Which excitation classes a density-matrix bound needs: H₂SiSe, (10e, 9o)

The model geometry is planar C2v, with these bond lengths in Å: Si–Se 2.08; each Si–H 1.49. Angle: H1–Si–H2 110°. H is the Coulomb Hamiltonian of 10 electrons in the 9 natural orbitals of a ¹A₁ CASSCF/cc-pVDZ solution, with 20 inner orbitals (11 a₁, 1 a₂, 4 b₁, 4 b₂) kept full. This finite model is defined by its integrals in double precision, and its lower bounds say nothing about the continuum.

Orbitals (C2v labels; main atomic weights):
1 (a₁): σ(Si–H); H 1s 45%, Si 3s 39%
2 (b₂): mixed; Se 4p 76%, Si 3p 20%
3 (b₂): σ(Si–H); H 1s 59%, Si 3p 24%
4 (a₁): σ(Si–Se); Se 4p 62%, Si 3p 20%
5 (b₁): π(Si–Se); Se 4p 70%, Si 3p 29%
6 (b₁): π*(Si–Se); Si 3p 63%, Se 4p 29%
7 (a₁): σ*(Si–Se, Si–H); Si 3s 41%, Se 4p 25%
8 (b₂): σ*(Si–H); Si 3p 51%, H 1s 31%, non-valence 10%
9 (a₁): σ*(Si–Se, Si–H); Si 3p 41%, H 1s 27%, non-valence 15%

The determinant Φ with occupations |222220000⟩ lies at −2689.9072 hartree. E is H's lowest singlet eigenvalue, in millihartree (mEh) from there, and −E will be called the correlation energy. If operators are sorted by whether each index is filled or empty in Φ, which classes tighten the lower bound?

Energy bounds are rounded outwards (lower ones down, upper ones up). The gaps and percentages that follow come from the printed numbers.

⟨H⟩ is linear in the one- and two-electron density matrices (the moments), so its minimum under conditions that every state obeys is a lower bound, here certified in interval arithmetic. The minimizing moments are called the optimum. With annihilators a, occupations n = a†a and their total N, ⟨B†B⟩ ≥ 0 for any linear combination B of monomials aa (D), a†a† (Q) or a†a (G). For aaa (T1) or a†aa (T2), the three-electron terms cancel in ⟨B†B + BB†⟩ ≥ 0. The moments are spin-invariant, and obey the sum rules ⟨X(N − 10)⟩ = ⟨XS_z⟩ = 0 for X = 1 or a†a.

Full CI (1,408 ¹A₁ functions) gives a state Ψ with the leading weights |222220000⟩ 0.931, |222202000⟩ 0.018, |222111100⟩ 0.0095, |212211010⟩ 0.0048, |121220110⟩ 0.0032, |212120110⟩ 0.0029 and occupations 1.986, 1.985, 1.977, 1.966, 1.942, 0.062, 0.037, 0.026, 0.018. Ψ proves E ≤ −74.464 and is numerically exact, so a lower bound's gap to that is its own slack. DQG gives E ≥ −91.47 in 0.2 s, a gap of 17.006 mEh, or 23% of the correlation energy.

Write o for an annihilator on the filled orbitals 1, 2, 3, 4 and 5, and v for one on the empty 6, 7, 8 and 9. The column Φ has ⟨B†B⟩, or ⟨B†B + BB†⟩, in Φ for a monomial B on distinct spin orbitals. Moments are uncertified. Barring one class of monomials from the B of DQG gives:
class | monomials | Φ | E ≥ without it | factor on the gap
oo (D) | C(10,2) = 45 | 1 | −94.27 | ×1.16
ov (D) | 10×8 = 80 | 0 | −91.78 | ×1.02
vv (D) | C(8,2) = 28 | 0 | −94.27 | ×1.16
o†o† (Q) | C(10,2) = 45 | 0 | −98.2 | ×1.40
o†v† (Q) | 10×8 = 80 | 0 | −94.8 | ×1.20
v†v† (Q) | C(8,2) = 28 | 1 | −97.5 | ×1.35
o†o (G) | 10×10 = 100 | 0 | −150.0 | ×4.44
o†v (G) | 10×8 = 80 | 0 | −340 | ×15.6
v†o (G) | 8×10 = 80 | 1 | −321 | ×14.5
v†v (G) | 8×8 = 64 | 0 | −128.3 | ×3.17

Without vv, the optimum violates D, for example on orbitals 5 [π(Si–Se)], 6 [π*(Si–Se)] and 7 [σ*(Si–Se, Si–H)]. Take B₁ = a₅↓a₅↑, B₂ = a₆↓a₆↑ and B₃ = a₇↓a₇↑.
rounded mean of | Ψ | optimum
B₁†B₁ = n₅↑n₅↓ | 0.962 | 0.957
B₂†B₂ = n₆↑n₆↓ | 0.021 | 0.033
B₃†B₃ = n₇↑n₇↓ | 0.007 | 0.011
B₁†B₂ = a†₅↑a†₅↓a₆↓a₆↑ | −0.133 | −0.150
B₁†B₃ = a†₅↑a†₅↓a₇↓a₇↑ | −0.018 | −0.049
B₂†B₃ = a†₆↑a†₆↓a₇↓a₇↑ | 0.005 | −0.007
For B = B₁ + 4B₂ + 4B₃, the last column gives ⟨B†B⟩ = 0.957 + 16×0.033 + 16×0.011 − 8×0.150 − 8×0.049 − 32×0.007 = −0.155, against 0.362 in Ψ.

Without o†o†, the optimum violates Q, for example on orbitals 5 [π(Si–Se)] and 6 [π*(Si–Se)]. Take B₁ = a†₆↑a†₆↓ and B₂ = a†₅↑a†₅↓.
rounded mean of | Ψ | optimum
B₁†B₁ = (1−n₆↑)(1−n₆↓) = 1 − n₆↑ − n₆↓ + n₆↑n₆↓ | 0.960 | 0.950
B₂†B₂ = (1−n₅↑)(1−n₅↓) = 1 − n₅↑ − n₅↓ + n₅↑n₅↓ | 0.019 | 0.010
B₁†B₂ = a₆↓a₆↑a†₅↑a†₅↓ = a†₅↑a†₅↓a₆↓a₆↑ | −0.133 | −0.148
In the last column the cross term's size exceeds the Cauchy–Schwarz limit √(0.950×0.010) = 0.097. For B = B₁ + 5B₂, ⟨B†B⟩ = 0.950 + 25×0.010 − 10×0.148 = −0.280, against 0.105 in Ψ.

Without o†v, the optimum violates G, for example on orbitals 2 [mixed], 5 [π(Si–Se)], 6 [π*(Si–Se)] and 8 [σ*(Si–H)]. Take B₁ = a†₈↓a₂↓, B₂ = a†₆↓a₅↓ and B₃ = a†₅↑a₆↑.
rounded mean of | Ψ | optimum
B₁†B₁ = n₂↓(1−n₈↓) = n₂↓ − n₂↓n₈↓ | 0.986 | 0.883
B₂†B₂ = n₅↓(1−n₆↓) = n₅↓ − n₅↓n₆↓ | 0.968 | 0.880
B₃†B₃ = (1−n₅↑)n₆↑ = n₆↑ − n₅↑n₆↑ | 0.028 | 0.100
B₁†B₂ = a†₂↓a₈↓a†₆↓a₅↓ = −a†₂↓a†₆↓a₈↓a₅↓ | −0.010 | −0.009
B₁†B₃ = a†₂↓a₈↓a†₅↑a₆↑ = −a†₂↓a†₅↑a₈↓a₆↑ | 0.040 | 0.263
B₂†B₃ = a†₅↓a₆↓a†₅↑a₆↑ = a†₅↑a†₅↓a₆↓a₆↑ | −0.133 | −0.290
For B = B₁ − B₂ − 3B₃, the last column gives ⟨B†B⟩ = 0.883 + 0.880 + 9×0.100 + 2×0.009 − 6×0.263 − 6×0.290 = −0.637, against 1.188 in Ψ.

Now add one three-index class to DQG. An eigenvalue is the least value of a condition's mean square over B with coefficients of norm 1, here at the DQG optimum (– if above −10⁻⁵).
class | monomials | Φ | eigenvalue | E ≥ | gap closed
ooo (T1) | C(10,3) = 120 | 1 | – | −91.47 | 0%
oov (T1) | C(10,2)×8 = 360 | 0 | −0.0069 | −87.67 | 22%
ovv (T1) | 10×C(8,2) = 280 | 0 | −0.0061 | −88.81 | 16%
vvv (T1) | C(8,3) = 56 | 1 | – | −91.47 | 0%
o†oo (T2) | 10×C(10,2) = 450 | 0 | −0.0042 | −91.06 | 2.4%
o†ov (T2) | 10×10×8 = 800 | 0 | −0.0070 | −87.42 | 24%
o†vv (T2) | 10×C(8,2) = 280 | 1 | – | −91.47 | 0%
v†oo (T2) | 8×C(10,2) = 360 | 1 | – | −91.47 | 0%
v†ov (T2) | 8×10×8 = 640 | 0 | −0.0059 | −88.66 | 17%
v†vv (T2) | 8×C(8,2) = 224 | 0 | −0.00093 | −91.46 | 0.1%

Within o†ov, the DQG optimum violates T2, for example on orbitals 3 [σ(Si–H)], 5 [π(Si–Se)] and 8 [σ*(Si–H)]. Take B₁ = a†₅↓a₈↓a₃↑ and B₂ = a†₅↑a₈↑a₃↑ (braces are anticommutators).
rounded mean of | Ψ | DQG
{B₁†, B₁} = n₃↑(1−n₅↓)n₈↓ + (1−n₃↑)n₅↓(1−n₈↓) = n₅↓ − n₃↑n₅↓ + n₃↑n₈↓ − n₅↓n₈↓ | 0.0093 | 0.0020
{B₂†, B₂} = n₃↑(1−n₅↑)n₈↑ + (1−n₃↑)n₅↑(1−n₈↑) | 0.0084 | 0.0017
{B₁†, B₂} = −[n₃↑ + (1−n₃↑)]a†₅↑a†₈↓a₈↑a₅↓ = −a†₅↑a†₈↓a₈↑a₅↓ | −0.0006 | −0.0031
In the last column the cross term's size exceeds the Cauchy–Schwarz limit √(0.0020×0.0017) = 0.0018. For B = B₁ + B₂, ⟨B†B + BB†⟩ = 0.0020 + 0.0017 − 2×0.0031 = −0.0025, against 0.0165 in Ψ. Alone, this 2×2 block gains next to nothing.

Two classes in the same B also bring their cross terms. The best six of the 21 pairs within T1 or T2:
pair | their separate shares | E ≥ | gap closed
o†ov with v†oo | 24% and 0% | −83.18 | 49%
ooo with ovv | 0% and 16% | −83.71 | 46%
o†ov with v†vv | 24% and 0.1% | −84.35 | 42%
o†oo with v†ov | 2.4% and 17% | −84.67 | 40%
o†ov with v†ov | 24% and 17% | −84.97 | 38%
o†vv with v†ov | 0% and 17% | −85.05 | 38%

Across o†ov and v†oo, the DQG optimum violates T2, for example on orbitals 1, 3 [σ(Si–H)] and 6 [π*(Si–Se)]. Take B₁ = a†₆↓a₃↑a₁↑, B₂ = a†₃↓a₆↑a₁↑ and B₃ = a†₁↓a₆↑a₃↑.
rounded mean of | Ψ | DQG
{B₁†, B₁} = n₁↑n₃↑(1−n₆↓) + (1−n₁↑)(1−n₃↑)n₆↓ = n₆↓ + n₁↑n₃↑ − n₁↑n₆↓ − n₃↑n₆↓ | 0.9526 | 0.9589
{B₂†, B₂} = n₁↑(1−n₃↓)n₆↑ + (1−n₁↑)n₃↓(1−n₆↑) | 0.0038 | 0.0058
{B₃†, B₃} = (1−n₁↓)n₃↑n₆↑ + n₁↓(1−n₃↑)(1−n₆↑) | 0.0090 | 0.0045
{B₁†, B₂} = −[n₁↑ + (1−n₁↑)]a†₃↑a†₃↓a₆↓a₆↑ = −a†₃↑a†₃↓a₆↓a₆↑ | 0.0023 | −0.0155
{B₁†, B₃} = [n₃↑ + (1−n₃↑)]a†₁↑a†₁↓a₆↓a₆↑ = a†₁↑a†₁↓a₆↓a₆↑ | −0.0154 | −0.0517
{B₂†, B₃} = −[n₆↑ + (1−n₆↑)]a†₁↑a†₁↓a₃↓a₃↑ = −a†₁↑a†₁↓a₃↓a₃↑ | −0.0043 | −0.0039
For B = B₁ + 7B₂ + 11B₃, the last column gives ⟨B†B + BB†⟩ = 0.9589 + 49×0.0058 + 121×0.0045 − 14×0.0155 − 22×0.0517 − 154×0.0039 = −0.1674, against 1.2590 in Ψ. Alone, this 3×3 block gains next to nothing.

Across ooo and ovv, the DQG optimum violates T1, for example on orbitals 2 [mixed], 3 [σ(Si–H)], 4 [σ(Si–Se)] and 8 [σ*(Si–H)]. Take B₁ = a₃↑a₂↓a₂↑, B₂ = a₄↓a₄↑a₃↑ and B₃ = a₈↓a₈↑a₃↑.
rounded mean of | Ψ | DQG
{B₁†, B₁} = n₂↑n₂↓n₃↑ + (1−n₂↑)(1−n₂↓)(1−n₃↑) = 1 − n₂↑ − n₂↓ − n₃↑ + n₂↑n₂↓ + n₂↑n₃↑ + n₂↓n₃↑ | 0.9764 | 0.9756
{B₂†, B₂} = n₃↑n₄↑n₄↓ + (1−n₃↑)(1−n₄↑)(1−n₄↓) | 0.9630 | 0.9695
{B₃†, B₃} = n₃↑n₈↑n₈↓ + (1−n₃↑)(1−n₈↑)(1−n₈↓) | 0.0084 | 0.0040
{B₁†, B₂} = [n₃↑ + (1−n₃↑)]a†₂↑a†₂↓a₄↓a₄↑ = a†₂↑a†₂↓a₄↓a₄↑ | 0.0029 | 0.0058
{B₁†, B₃} = [n₃↑ + (1−n₃↑)]a†₂↑a†₂↓a₈↓a₈↑ = a†₂↑a†₂↓a₈↓a₈↑ | −0.0353 | −0.0505
{B₂†, B₃} = [n₃↑ + (1−n₃↑)]a†₄↑a†₄↓a₈↓a₈↑ = a†₄↑a†₄↓a₈↓a₈↑ | −0.0287 | −0.0579
For B = B₁ + B₂ + 14B₃, the last column gives ⟨B†B + BB†⟩ = 0.9756 + 0.9695 + 196×0.0040 + 2×0.0058 − 28×0.0505 − 28×0.0579 = −0.2945, against 1.7996 in Ψ. Alone, this 3×3 block gives E ≥ −91.45, closing 0.1% of the gap.

From the best pair, classes are added according to the eigenvalue that they expose at the last optimum.
added | eigenvalue | spin-adapted operators | E ≥ | gap over −E | DQG gap closed | seconds
o†ov, v†oo | −0.013 | 440 | −83.18 | 12% | 49% | 0.5
v†vv | −0.0073 | 528 | −78.40 | 5.3% | 77% | 0.6
v†ov | −0.0025 | 768 | −76.85 | 3.2% | 86% | 1.5
o†oo | −0.00096 | 943 | −75.591 | 1.5% | 93% | 2.5
o†vv | −0.00028 | 1053 | −74.888 | 0.57% | 98% | 2.9
ooo, oov, ovv, vvv | not calculated | 1377 | −74.888 | 0.57% | 98% | 3.4

With 32% of the operators, o†ov and v†oo bring 50% of what all of T1 and T2 bring.